Weighted clusters for the spin-1/2 Heisenberg model on the hyperhoneycomb lattice, J = (0.2, 1)

Spins 1/2 sit on the infinite hyperhoneycomb lattice (the three-coordinated net (10,3)-b). Its 3D cell has four sites (A1 to A4), and A2(0,1,0) is A2 shifted by (0,1,0) cells. Each cell's six bonds form two symmetry classes:
class 1, J₁ = 0.2: A1–A4, A2–A3 (making dimers)
class 2, J₂ = 1: A1–A2, A1–A2(0,1,0), A3–A4(0,0,−1), A3–A4(1,0,−1) (making chains)
H = Σ J Sᵢ·Sⱼ counts each bond once, with ħ = 1. Bound the ground-state energy per site, e.

Bounds are rounded outwards (lower ones down, upper ones up). Unless stated otherwise, gaps and percentages come from the printed numbers.

Let c₁, c₂ be the means of ⟨S·S⟩ over each class. Then e = 0.1 c₁ + c₂. Adding angular momenta shows 2c₂ ≥ −1 on a two-arm star (A1, A2, A2(0,1,0)) and c₁ + 2c₂ ≥ −5/4 on a three-arm star (A1, A2, A4, A2(0,1,0)). Multiplying by 0.4 and 0.1 and summing gives e ≥ −0.5250.

Any state bounds e from above. These repeat a unit along the given cell vectors, perhaps with commuting or disjoint gates on top, so that interval arithmetic can evaluate them on the infinite lattice.
optimized unit | repeated by | e ≤
four unentangled spins | (1,0,0) (0,1,0) (0,0,1) | −0.275 + 10⁻⁶
four spins with 6 commuting gates exp(−iθSᶻSᶻ), one a bond, in local axes | (1,0,0) (0,1,0) (0,0,1) | −0.4192
two 10-site clusters | (2,1,−1) (2,−1,0) (1,2,0) | −0.4298
two 10-site clusters joined by three 4-site gates | (2,1,−1) (2,−1,0) (1,2,0) | −0.4447

For Anderson's cluster bound, spread one cell's total couplings, 0.4 for c₁ and 4 for c₂, over the matching terms in a cluster, to make an operator W. Averaged over its symmetry copies, ⟨W⟩ = 4e in the ground state, so e ≥ λ/4 for its lowest eigenvalue λ. The weights can be tuned, and other terms added with weights that cancel over equivalent places, since neither changes that average. These are six of 43 clusters tried with tuned weights, each the best trade-off of bound and simplicity in its size range, except IV, picked as a weaker contrast:
I, A1 with its three neighbours: A1, A4, A2, A2(0,1,0)
II, A1 with its three neighbours and four further sites: A1, A4, A2, A2(0,1,0), A1(0,1,0), A1(0,−1,0), A2(0,−1,0), A2(0,2,0)
III, a class-2 bond with its four neighbours and four further sites: A1, A2, A3, A4, A1(0,−1,0), A2(0,1,0), A1(0,1,0), A2(0,−1,0), A1(0,−2,0), A2(0,2,0)
IV, a class-1 bond with its four neighbours and four further sites: A1, A4, A2, A2(0,1,0), A3(0,0,1), A3(−1,0,1), A3, A2(0,0,1), A3(0,1,0), A2(−1,0,1)
V, A1 with two of its three neighbours and ten further sites: A1, A2, A2(0,1,0), A3, A3(0,1,0), A1(0,1,0), A1(0,−1,0), A4(0,1,0), A4(0,−1,0), A2(0,−1,0), A2(0,2,0), A1(0,2,0), A1(0,−2,0)
VI, a class-2 bond with its four neighbours and ten further sites: A1, A2, A3, A4, A1(0,−1,0), A2(0,1,0), A3(0,1,0), A4(0,−1,0), A1(0,1,0), A2(0,−1,0), A1(0,−2,0), A2(0,2,0), A3(0,0,1), A4(0,0,−1), A3(−1,0,1), A4(1,0,−1)

The table has certified lower bounds on e, with the number of free weights in brackets. The gap is from a row's best bound to the best trial state's energy, relative to that energy's magnitude, 0.4447.
cluster | sites | bonds by class | equal weights | tuned weights | added pair terms | added four-site terms | gap | seconds
I | 4 | 1+2 | −0.5115 | none free | none free | none free | 15% | <0.1
II | 8 | 1+6 | −0.4928 | −0.4721 (2) | −0.4692 (6) | −0.4691 (24) | 5.5% | 0.3
III | 10 | 2+7 | −0.4962 | −0.4700 (3) | −0.4683 (12) | −0.4681 (111) | 5.3% | 2
IV | 10 | 5+4 | −0.5280 | −0.5107 (1) | −0.5033 (2) | none free | 13% | 0.3
V | 13 | 4+8 | −0.4865 | −0.4647 (4) | −0.4615 (23) | not run | 3.8% | 2
VI | 16 | 4+11 | −0.4983 | −0.4648 (5) | −0.4622 (27) | not run | 3.9% | 41
On V, tuned weights close 52% of the gap from −0.4865 and added pair terms 7.7%. The 8 sites of II beat the 10 of IV by 0.0342.

Number the sites of V from 1 to 13. Each row's terms share its weight evenly.
for | terms | equal weight | mean in a ground state of that W | tuned weight
c₁ | 2–4, 3–5 | 0.2 | −0.189 | 0.3
c₁ | 6–8, 7–9 | 0.2 | −0.332 | 0.1
c₂ | 1–2, 1–3 | 1 | −0.426 | 1.7
c₂ | 2–7, 3–6 | 1 | −0.464 | 1.4
c₂ | 6–11, 7–10 | 1 | −0.314 | 0.7
c₂ | 10–13, 11–12 | 1 | −0.637 | 0.2
Equal weights let c₂ be −0.637 on 10–13 but −0.314 on the equivalent 6–11. Tuning gives these two terms the weights 0.10 and 0.35, and both means become −0.445 in a mixture of the tuned W's lowest states. For total Sᶻ = 1/2, 3/2, 5/2, 7/2, 9/2, W's lowest levels are −1.8593, −1.8507, −1.8358, −1.7088, −1.3650, and no other sector goes below the least of them. With these rounded weights, interval Cholesky factorization proves W ≥ −1.8593, so e ≥ −0.4649. The table's −0.4647 comes from a separate certificate, with the weights tuned to seven decimals.

That optimum still tells apart operators that the lattice makes equivalent. Added terms equalize the sets (a), (b) and (c) in turn, each the best of up to four tried, using eight of the 19 further free weights.
set | added terms | mean just before its turn | weight
(a) | S·S on 1–8, 1–9 | −0.154 | −0.01
(a) | S·S on 2–5, 3–4 | −0.146 | 0.04
(a) | S·S on 4–10, 5–11 | −0.202 | 0.01
(a) | S·S on 8–12, 9–13 | −0.349 | −0.04
(b) | S·S on 2–8, 3–9 | 0.150 | −0.07
(b) | S·S on 4–6, 5–7 | 0.152 | −0.03
(b) | S·S on 4–13, 5–12 | 0.193 | 0.1
(c) | S·S on 1–4, 1–5 | 0.146 | −0.19
(c) | S·S on 2–9, 3–8 | 0.155 | 0.16
(c) | S·S on 4–7, 5–6 | 0.155 | 0.08
(c) | S·S on 8–11, 9–10 | 0.147 | −0.05
The six earlier weights are now 0.23, 0.17, 1.6, 1.32, 0.79, 0.29. With this rounding, W ≥ −1.8480, so e ≥ −0.4620, a gain of 0.0029. With unrounded weights, the three steps bring 64%, 26% and 10% of the gain. The table's −0.4615 comes from a separate certificate, with all 23 free weights tuned to seven decimals.

The best lower bound is the table's entry for V with added pair terms, whose certificate isn't printed. So −0.4615 ≤ e ≤ −0.4447, which is 0.1697 to 0.1865 below the unentangled state's −0.275. Quantum Monte Carlo on 1024 sites at temperature 1/40 gives an uncertified −0.4488 ± 0.0001, 76% of the way from the lower bound to the upper.
uncertified mean | optimum of cluster V | best trial state | difference × coefficient in e
c₁ | −0.1768 | −0.0718 | 0.0105
c₂ | −0.4438 | −0.4375 | 0.0063
The last column adds up to 0.0168, which is cluster V's gap.

Retuning cluster V, without added terms, at other values of J₁ gives these bounds, beside its uncertified means:
J₁ | e ≥ | c₁ | c₂
−0.4 | −0.4786 | 0.17 | −0.44
−0.2 | −0.4626 | 0.14 | −0.45
0 | −0.4516 | 0.02 | −0.45
0.4 | −0.4892 | −0.29 | −0.43
0.6 | −0.5212 | −0.35 | −0.42
1 | −0.6023 | −0.45 | −0.37
Used as a trial state at another J₁, the original ground state has energy e + (0.5 c₁)(J₁ − 0.2), which can't be below that row's bound. Since e ≤ −0.4447, J₁ = 0.6 gives c₁ ≥ (−0.5212 + 0.4447)/0.2 ≥ −0.383 and J₁ = 0 gives c₁ ≤ (−0.4516 + 0.4447)/(−0.1) ≤ 0.069.